Quantum Max Cut on a 3-regular graph with 14 vertices and 21 edges

On 14 qubits, hᵢⱼ = (1 − SWAPᵢⱼ)/2 projects on a singlet. Bound the top eigenvalue λ of Σ hᵢⱼ over the 21 edges 1–2, 1–4, 1–6, 2–3, 2–14, 3–4, 3–9, 4–5, 5–6, 5–7, 6–7, 7–8, 8–9, 8–11, 9–10, 10–11, 10–13, 11–12, 12–13, 12–14, 13–14.

Bounds are rounded outwards (lower ones down, upper ones up). Percentages come from the printed bounds, and the share of λ that the matching achieves is rounded down.

Any state's score bounds λ from below. A maximum cut, {1,3,5,8,10,12,14} | {2,4,6,7,9,11,13}, misses 6–7, 12–14, and scores 19/2 as a product state. Singlets on the matching 1–6, 2–14, 3–9, 4–5, 7–8, 10–13, 11–12 leave 1/4 on the other edges, and score 7 + 14/4 = 10.5.

From above, a star of d edges has Σh ≤ (d+1)/2, so the positive parts of 2⟨h⟩ − 1 form a fractional matching. Its dual, yᵢ + yⱼ ≥ 1 with y = 1/2 on every vertex, gives λ ≤ (21 + 7)/2 = 14.

Squares of Hermitian operators are nonnegative, and expand by h² = h and {hᵢⱼ, hᵢₖ} = (hᵢⱼ + hᵢₖ − hⱼₖ)/2. Images are under (1 11)(2 8)(3 9)(4 10)(5 13)(6 12)(7 14).
  (9 − 3(h₁,₂ + h₁,₄) − 7h₁,₆)² = 81 − 30(h₁,₂ + h₁,₄) − 56h₁,₆ − 4.5h₂,₄ − 10.5(h₂,₆ + h₄,₆), weight 4, 2 images
  (7 − 2h₁,₂ − 3h₂,₃ − 5h₂,₁₄)² = 49 − 16h₁,₂ − 22.5h₂,₃ − 32.5h₂,₁₄ − 3h₁,₃ − 5h₁,₁₄ − 7.5h₃,₁₄, weight 7, 2 images
  (5 − 2(h₂,₃ + h₃,₄) − 3h₃,₉)² = 25 − 11(h₂,₃ + h₃,₄) − 15h₃,₉ − 2h₂,₄ − 3(h₂,₉ + h₄,₉), weight 7, 2 images
  (7 − 2h₁,₄ − 3h₃,₄ − 5h₄,₅)² = 49 − 16h₁,₄ − 22.5h₃,₄ − 32.5h₄,₅ − 3h₁,₃ − 5h₁,₅ − 7.5h₃,₅, weight 7, 2 images
  (3 − 2(h₅,₆ + h₅,₇ + h₆,₇))² = 9 − 6(h₅,₆ + h₅,₇ + h₆,₇), weight 39, 2 images
The weighted sum is ≥ 0, with constant 2×4×81 + 2×7×49 + 2×7×25 + 2×7×49 + 2×39×9 = 3072. Dropping non-edges, each coefficient of −h should reach 234:
  1–2, 8–11: 4×30 + 7×16 = 232, short by 2 each
  1–4, 10–11: 4×30 + 7×16 = 232, short by 2 each
  1–6, 11–12: 4×56 = 224, short by 10 each
  2–3, 8–9: 7×22.5 + 7×11 = 234.5
  2–14, 7–8: 7×32.5 = 227.5, short by 6.5 each
  3–4, 9–10: 7×11 + 7×22.5 = 234.5
  3–9: 2×7×15 = 210, short by 24
  4–5, 10–13: 7×32.5 = 227.5, short by 6.5 each
  5–6, 12–13: 39×6 = 234
  5–7, 13–14: 39×6 = 234
  6–7, 12–14: 39×6 = 234
Since h ≤ 1, λ ≤ (3072 + 78)/234 < 13.4616.

Diagonalization certifies 12.4724 ≤ λ ≤ 12.4725. Measured from the lower end, the stars are 12% off and these squares 7.9%. At level k of a hierarchy, a semidefinite program finds the best sum of squares of degree-k polynomials in Paulis or swaps:
  Pauli level 1 (49 moments): λ ≤ 18.3157, 47% off
  swap level 1 (1582 moments, 2 s): λ ≤ 12.7665, 2.4% off
  Pauli level 2 (1582 moments, 3 s): λ ≤ 12.5814, 0.87% off

Uncertified ⟨h⟩ at swap level 1 (in brackets, the top eigenstate), for one edge of each symmetry class: 0.56 (0.52) on 1–2, 0.58 (0.61) on 1–4, 0.77 (0.77) on 1–6, 0.57 (0.57) on 2–3, 0.77 (0.79) on 2–14, 0.64 (0.61) on 3–4, 0.68 (0.65) on 3–9, 0.71 (0.68) on 4–5, 0.57 (0.65) on 5–6, 0.53 (0.51) on 5–7, 0.33 (0.20) on 6–7.

By the printed squares alone, the matching achieves 10.5/13.4616 ≥ 77.9% of λ.